C₇⁴¹⁺ as a centred hexagon: a lower bound from the local energy, built term by term

An electron moves around these fixed nuclei, with positions (x, y, z) in bohr:
  1: charge 6 at (0, 0, 0)
  2: charge 6 at (0.6, 0, 0)
  3: charge 6 at (0.3, 0.52, 0)
  4: charge 6 at (−0.3, 0.52, 0)
  5: charge 6 at (−0.6, 0, 0)
  6: charge 6 at (−0.3, −0.52, 0)
  7: charge 6 at (0.3, −0.52, 0)
E is the ground-state energy. In atomic units, without the constant repulsion between the nuclei, H = −∇²/2 + V, where V is the sum over the nuclei of −(charge)/(distance from the nucleus). Write Δ for ∇².
A variational calculation with many Gaussians gives E ≈ −78.70 (computed). The task is to prove a lower bound without a basis set.

Terms that are alike share a coefficient, and are written as sums:
  Σ is over all the nuclei
  Σ_A is over nucleus 1
  Σ_B is over nuclei 2, 3, 4, 5, 6 and 7
  Σ_K is over the pairs (1, 2), (1, 3), (1, 4), (1, 5), (1, 6) and (1, 7), 0.60 apart
  Σ_L is over the pairs (2, 3), (2, 7), (3, 4), (4, 5), (5, 6) and (6, 7), 0.60 apart
  Σ_T is over the triples (1, 2, 3), (1, 2, 7), (1, 3, 4), (1, 4, 5), (1, 5, 6) and (1, 6, 7)
Inside a sum, a, b and d are the electron's distances from the first, second and third nucleus. So |∇a| = 1 and Δa = 2/a, and c = ∇a·∇b is the cosine of the angle between the directions to the two nuclei. Also r² = x² + y² + z².

The local energy of φ = exp(−S) is
  W = Hφ/φ = V + ΔS/2 − |∇S|²/2.
For any state ψ, integration by parts gives ⟨ψ|H − W|ψ⟩ = ∫|∇ψ − ψ∇φ/φ|²/2 ≥ 0, so E ≥ inf W (Barta's inequality). Here S must be finite inside the region. It may have cusps, but no kink across a surface, which would add a delta function to W. W is concave in the coefficients of S, so optimizing them is a convex problem with one constraint for each configuration, and only a few constraints are active. Adding a multiple of f to S changes W at the rate Δf/2 − ∇S·∇f. It can raise the best bound by at most its coefficient times the sum of these rates, weighted by the active constraints' Lagrange multipliers. Limits are for ε → 0⁺. Where W diverges, the constraint is that its leading coefficient is not negative, and the rates are those of that coefficient. The rates use the printed coefficients. Multipliers and optimized values are only computed. The multipliers add up to 1, apart from those where W diverges, and negligible ones are left out. “Proved” means that W ≥ the bound was verified for all configurations by interval arithmetic on boxes, with 1/r as a coordinate far away, and with each pole bounded through its coefficient. Proved bounds are rounded down, and the gaps and their percentages come from the bounds and E as printed.

Start with S = α Σ_A(a) + β Σ_B(a), a product of orbitals on all the nuclei. W's poles at the nuclei must not be negative, so α ≥ 6 and β ≥ 6. But far away all the ∇a are parallel, so |∇S|² tends to at least 1764, and the best bound is only −882. S needs each cusp only near its own nucleus.

Each new term comes from a scan of simple ones, with additive constants sized from the variational calculation. Every candidate in turn is added, with all the coefficients roughly optimized, and one is picked by how close its bound comes to the computed E, with a penalty for a long formula. The other candidates shown are sampled afterwards, favouring those that gain, but leaving out any that beat it or nearly tie. Pairs of the candidates shown are tried too, though some may be skipped. A pair is kept only if it looks clearly better than those tried that include the term picked and have no tiny coefficient. The search also tries dropping a term that it added earlier, or changing any additive constant in it. These tries are reported only when they are adopted.

Round 1. About 120 candidates are tried for a term γf, including these:
  f = Σ_K((a − b)²), Δf = Σ_K(12 − 4a/b − 4b/a − 4c).
  f = Σ_A(1/(0.2 + a²)), Δf = Σ_A(8a²/(0.2 + a²)³ − 6/(0.2 + a²)²).
  f = ln(2 Σ_A(exp(−6a)) + Σ_B(exp(−6a))).
  f = Σ_L((a − b)⁴), Δf = Σ_L(8(a − b)³/a − 8(a − b)³/b + 24(1 − c)(a − b)²).
With all the coefficients optimized again:
  f | best γ | bound
  Σ_K((a − b)²) | −2.2 | −95.5
  Σ_A(1/(0.2 + a²)) | no gain (meaning under about 1% of what is left to gain)
  ln(2 Σ_A(exp(−6a)) + Σ_B(exp(−6a))) | −1.0 | −81.0
  Σ_L((a − b)⁴) | −5.3 | −99.3
Keep ln(2 Σ_A(exp(−6a)) + Σ_B(exp(−6a))), so that S = α Σ_A(a) + β Σ_B(a) + γ ln(2 Σ_A(exp(−6a)) + Σ_B(exp(−6a))).
With γ = −1.03, β = 0.6 and α = 0.3, E ≥ −81.2 is proved, which leaves a gap of 2.5 to the computed E.
At the optimum, the active constraints are:
  (1) (0.2, 0.12, 0.11), 0.26 from nucleus 1: multiplier 0.93
  (2) (0.68, 0, 0), 0.080 from nucleus 2: multiplier 0.07
  (3) (ε, 0, 0), on nucleus 1: εW → α − 5.55γ − 6 (to three digits), multiplier 1.5

Round 2. About 110 candidates are tried for a term δf, including these:
  f = Σ_K(1/(a + b)), Δf = Σ_K(−2/(a(a + b)²) − 2/(b(a + b)²) + 4(1 + c)/(a + b)³).
  f = Σ_A(a²/(0.2 + a)), Δf = Σ_A(6/(0.2 + a) − 6a/(0.2 + a)² + 2a²/(0.2 + a)³).
  f = Σ_K((a − b)³), Δf = Σ_K(−6a²/b + 30a + 6b²/a − 30b − 12ac + 12bc).
  f = ln(Σ(exp(−8a))), for which, with m for the sum, ∇m = Σ((−8 exp(−8a))∇a), Δm = Σ((64 − 16/a) exp(−8a)) and Δf = Δm/m − |∇m|²/m².
  f = Σ_B(ln(0.02 + a²)), Δf = Σ_B(6/(0.02 + a²) − 4a²/(0.02 + a²)²).
With all the coefficients optimized again:
  f | rates at (1), (2), (3) | weighted sum | best δ | bound
  Σ_K(1/(a + b)) | 17, 49, −17 | −6.3 | −0.030 | −80.92
  Σ_A(a²/(0.2 + a)) | −0.45, −7.4, 0 | −0.94 | −0.58 | −80.67
  Σ_K((a − b)³) | −4.8, −12, 6.5 | 4.4 | 0.062 | −80.82
  ln(Σ(exp(−8a))) | 18, −23, −7.6 | 3.7 | 0.29 | −80.05
  Σ_B(ln(0.02 + a²)) | 4.7, −30, 0 | 2.3 | 0.017 | −80.99
Keep ln(Σ(exp(−8a))), so that S = α Σ_A(a) + β Σ_B(a) + γ ln(2 Σ_A(exp(−6a)) + Σ_B(exp(−6a))) + δ ln(Σ(exp(−8a))).
With δ = 0.3, γ = −1.462, β = 0.51 and α = 0.18, E ≥ −80.08 is proved, which leaves a gap of 1.4.
At the optimum, the active constraints are:
  (1) (0, 0, 0.18), 0.18 from nucleus 1: multiplier 0.7
  (2) (0.31, 0, 0), 0.29 from nucleus 2: multiplier 0.27
  (3) (0.64, 0, 0), 0.040 from nucleus 2: multiplier 0.03
  (4) (ε, 0, 0), on nucleus 1: εW → α − 5.55γ − 7.62δ − 6 (to three digits), multiplier 0.94

Round 3. About 110 candidates are tried for a term ηf, including these:
  f = Σ_K(ln(a + b)), Δf = Σ_K(2/(a(a + b)) + 2/(b(a + b)) − 2(1 + c)/(a + b)²).
  f = Σ_L(1/(0.2 + ab)), Δf = Σ_L(−2a/(b(0.2 + ab)²) − 2b/(a(0.2 + ab)²) − 2c/(0.2 + ab)² + 2a²/(0.2 + ab)³ + 2b²/(0.2 + ab)³ + 4abc/(0.2 + ab)³).
  f = z²/(0.2 + r²)², Δf = 2/(0.2 + r²)² − 28z²/(0.2 + r²)³ + 24r²z²/(0.2 + r²)⁴.
  f = Σ_L(1/(a + b)), Δf = Σ_L(−2/(a(a + b)²) − 2/(b(a + b)²) + 4(1 + c)/(a + b)³).
  f = Σ_L(ab/(0.2 + a + b)), Δf = Σ_L(2a/(b(0.2 + a + b)) + 2b/(a(0.2 + a + b)) + 2c/(0.2 + a + b) − 2a(2 + c)/(0.2 + a + b)² − 2b(2 + c)/(0.2 + a + b)² + 4ab(1 + c)/(0.2 + a + b)³).
  f = 1/(0.02 + r²), Δf = 8r²/(0.02 + r²)³ − 6/(0.02 + r²)².
  f = Σ_K((a − b)³).
With all the coefficients optimized again:
  f | rates at (1), (2), (3), (4) | weighted sum | best η | bound
  Σ_K(ln(a + b)) | −22, 3.5, −36, 10 | −6.1 | −0.021 | −80.00
  Σ_L(1/(0.2 + ab)) | 32, −33, −300, 0 | 4.5 | 0.0069 | −80.04
  z²/(0.2 + r²)² | −45, 11, 2.7, 0 | −28 | −0.013 | −79.87
  Σ_L(1/(a + b)) | 12, −13, −23, 0 | 4.2 | 0.035 | −79.99
  Σ_L(ab/(0.2 + a + b)) | −1.78, 3.28, 9.08, 0 | −0.088 | no gain
  1/(0.02 + r²) | 670, 180, 66, 0 | 520 | 0.00045 | −79.90
  Σ_K((a − b)³) | −14, −0.18, −26, 6.5 | −4.5 | −0.011 | −80.03
Keep z²/(0.2 + r²)², so that S = α Σ_A(a) + β Σ_B(a) + γ ln(2 Σ_A(exp(−6a)) + Σ_B(exp(−6a))) + δ ln(Σ(exp(−8a))) + ηz²/(0.2 + r²)².
With η = −0.013, δ = 0.33, γ = −1.55, β = 0.59 and α = −0.07, E ≥ −79.91 is proved, which leaves a gap of 1.2.
At the optimum, the active constraints are:
  (1) (0.316, 0, 0.064), 0.29 from nucleus 2: multiplier 0.69
  (2) (0.13, 0.07, 0.17), 0.23 from nucleus 1: multiplier 0.23
  (3) (0.72, 0, 0), 0.12 from nucleus 2: multiplier 0.08
  (4) (ε, 0, 0), on nucleus 1: εW → α − 5.55γ − 7.62δ − 6 (to three digits), multiplier 1.3

Round 4. About 100 candidates are tried for a term ζf, including these:
  f = Σ_B(ln(0.05 + a²)), Δf = Σ_B(6/(0.05 + a²) − 4a²/(0.05 + a²)²).
  f = ln(0.5 Σ_A(exp(−5a)) + Σ_B(exp(−5a))).
  f = ln(0.7 Σ_A(exp(−5a)) + Σ_B(exp(−5a))).
  f = Σ_L((a − b)⁴).
With all the coefficients optimized again:
  f | rates at (1), (2), (3), (4) | weighted sum | best ζ | bound
  Σ_B(ln(0.05 + a²)) | 17, −9.8, −62, 0 | 4.5 | 0.066 | −79.67
  ln(0.5 Σ_A(exp(−5a)) + Σ_B(exp(−5a))) | −3.3, 10, 9.1, −3.1 | −3.3 | −0.058 | −79.75
  ln(0.7 Σ_A(exp(−5a)) + Σ_B(exp(−5a))) | −1.9, 10, 9.4, −3.5 | −2.8 | −0.071 | −79.75
  Σ_L((a − b)⁴) | 0.99, 0.24, −3.9, 0 | 0.43 | 0.60 | −79.69
Keep Σ_B(ln(0.05 + a²)), so that S = α Σ_A(a) + β Σ_B(a) + γ ln(2 Σ_A(exp(−6a)) + Σ_B(exp(−6a))) + δ ln(Σ(exp(−8a))) + ηz²/(0.2 + r²)² + ζ Σ_B(ln(0.05 + a²)).
With ζ = 0.07, η = −0.036, δ = 0.36, γ = −1.56, β = 0.42 and α = 0.1, E ≥ −79.69 is proved, which leaves a gap of 0.99.
At the optimum, the active constraints are:
  (1) (0.329, 0, 0.159), 0.31 from nucleus 2: multiplier 0.56
  (2) (0.131, 0.076, 0.082), 0.17 from nucleus 1: multiplier 0.4
  (3) (0.71, 0, 0), 0.11 from nucleus 2: multiplier 0.04
  (4) (ε, 0, 0), on nucleus 1: εW → α − 5.55γ − 7.62δ − 6 (to three digits), multiplier 1.1
  (5) (0.6 + ε, 0, 0), on nucleus 2: εW → β − 5.39γ − 7.8δ − 6 (to three digits), multiplier 0.23

Round 5. About 100 candidates are tried for a term κf, including these:
  f = Σ_K((a − b)²).
  f = Σ_T(1/(a + b + d)).
  f = √(0.02 + r²), Δf = 3/√(0.02 + r²) − r²/((0.02 + r²)√(0.02 + r²)).
  f = Σ_K((a − b)⁴), Δf = Σ_K(8(a − b)³/a − 8(a − b)³/b + 24(1 − c)(a − b)²).
  f = 1/Σ(1/(0.1 + a)), for which, with m for the sum, ∇m = Σ((−1/(0.1 + a)²)∇a), Δm = Σ(2/(0.1 + a)³ − 2/(a(0.1 + a)²)) and Δf = 2|∇m|²/m³ − Δm/m².
  f = Σ_L(ln(a² + b²)), Δf = Σ_L(12/(a² + b²) − 4a²/(a² + b²)² − 4b²/(a² + b²)² − 8abc/(a² + b²)²).
With all the coefficients optimized again:
  f | rates at (1), (2), (3), (4), (5) | weighted sum | best κ | bound
  Σ_K((a − b)²) | 7.0, 7.8, −7.9, −7.2, −1.2 | −1.5 | no gain
  Σ_T(1/(a + b + d)) | 7.35, −0.757, 28.3, −4.16, −1.39 | 0.050 | no gain
  √(0.02 + r²) | −1.4, 1.1, −7.7, 0, 0 | −0.65 | −0.043 | −79.65
  Σ_K((a − b)⁴) | 1.3, 4.4, −6.4, −5.2, −0.86 | −3.7 | −0.0077 | −79.65
  1/Σ(1/(0.1 + a)) | −0.16, −0.19, −0.74, 0.29, 0.35 | 0.20 | 0.13 | −79.65
  Σ_L(ln(a² + b²)) | −4.5, 11, −82, 0, 0 | −1.4 | −0.079 | −79.62
Some of their pairs, including the one that looked best, as κf + νg:
  f | g | best κ, ν | bound
  1/Σ(1/(0.1 + a)) | Σ_L(ln(a² + b²)) | 0.070, −0.074 | −79.62
  √(0.02 + r²) | Σ_K((a − b)⁴) | 5.9, −1.1 | −79.48
  √(0.02 + r²) | 1/Σ(1/(0.1 + a)) | 0.15, 0.59 | −79.65
  Σ_K((a − b)²) | 1/Σ(1/(0.1 + a)) | 0.056, 0.66 | −79.62
Keep √(0.02 + r²) and Σ_K((a − b)⁴), so that S = α Σ_A(a) + β Σ_B(a) + γ ln(2 Σ_A(exp(−6a)) + Σ_B(exp(−6a))) + δ ln(Σ(exp(−8a))) + ηz²/(0.2 + r²)² + ζ Σ_B(ln(0.05 + a²)) + κ√(0.02 + r²) + ν Σ_K((a − b)⁴).
With ν = −1, κ = 5.5, ζ = 0.06, η = −0.167, δ = 0.33, γ = −1.37, β = 0.4 and α = −4.249, E ≥ −79.51 is proved, which leaves a gap of 0.81.
At the optimum, the active constraints with the largest multipliers are:
  (1) (0.132, 0.071, 0.079), 0.17 from nucleus 1: multiplier 0.59
  (2) (0.38, 0, 0.25), 0.33 from nucleus 2: multiplier 0.14
  (3) (0, 0, 0.14), 0.14 from nucleus 1: multiplier 0.11
  (4) (0.34, 0, 0), 0.26 from nucleus 2: multiplier 0.1

Round 6. About 80 candidates are tried for a term τf, including these:
  f = Σ_L(ln(0.05 + (a − b)²)), Δf = Σ_L(4(a − b)/(a(0.05 + (a − b)²)) − 4(a − b)/(b(0.05 + (a − b)²)) + 4(1 − c)/(0.05 + (a − b)²) + 8(a − b)²(c − 1)/(0.05 + (a − b)²)²).
  f = ln(Σ(1/(0.5 + a)⁴)), for which, with m for the sum, ∇m = Σ((−4/(0.5 + a)⁵)∇a), Δm = Σ(20/(0.5 + a)⁶ − 8/(a(0.5 + a)⁵)) and Δf = Δm/m − |∇m|²/m².
  f = Σ_L(ln(0.2 + ab)), Δf = Σ_L(2a/(b(0.2 + ab)) + 2b/(a(0.2 + ab)) + 2c/(0.2 + ab) − a²/(0.2 + ab)² − b²/(0.2 + ab)² − 2abc/(0.2 + ab)²).
  f = 1/(0.05 + r²), Δf = 8r²/(0.05 + r²)³ − 6/(0.05 + r²)².
  f = 1/(0.2 + r²), Δf = 8r²/(0.2 + r²)³ − 6/(0.2 + r²)².
With all the coefficients optimized again:
  f | best τ | bound
  Σ_L(ln(0.05 + (a − b)²)) | no gain
  ln(Σ(1/(0.5 + a)⁴)) | 0.065 | −79.43
  Σ_L(ln(0.2 + ab)) | no gain
  1/(0.05 + r²) | 0.0055 | −79.33
  1/(0.2 + r²) | −0.13 | −79.29
Keep 1/(0.2 + r²), so that S = α Σ_A(a) + β Σ_B(a) + γ ln(2 Σ_A(exp(−6a)) + Σ_B(exp(−6a))) + δ ln(Σ(exp(−8a))) + ηz²/(0.2 + r²)² + ζ Σ_B(ln(0.05 + a²)) + κ√(0.02 + r²) + ν Σ_K((a − b)⁴) + τ/(0.2 + r²).
With τ = −0.13, ν = −1.3, κ = 5.6, ζ = 0.04, η = −0.214, δ = 0.22, γ = −1.12, β = 0.59 and α = −5.138, E ≥ −79.31 is proved, which leaves a gap of 0.61.

In all, S = −5.138 Σ_A(a) + 0.59 Σ_B(a) − 1.12 ln(2 Σ_A(exp(−6a)) + Σ_B(exp(−6a))) + 0.22 ln(Σ(exp(−8a))) − 0.214z²/(0.2 + r²)² + 0.04 Σ_B(ln(0.05 + a²)) + 5.6√(0.02 + r²) − 1.3 Σ_K((a − b)⁴) − 0.13/(0.2 + r²)
gives E ≥ −79.31. The gap is 0.78% of the binding energy, −E.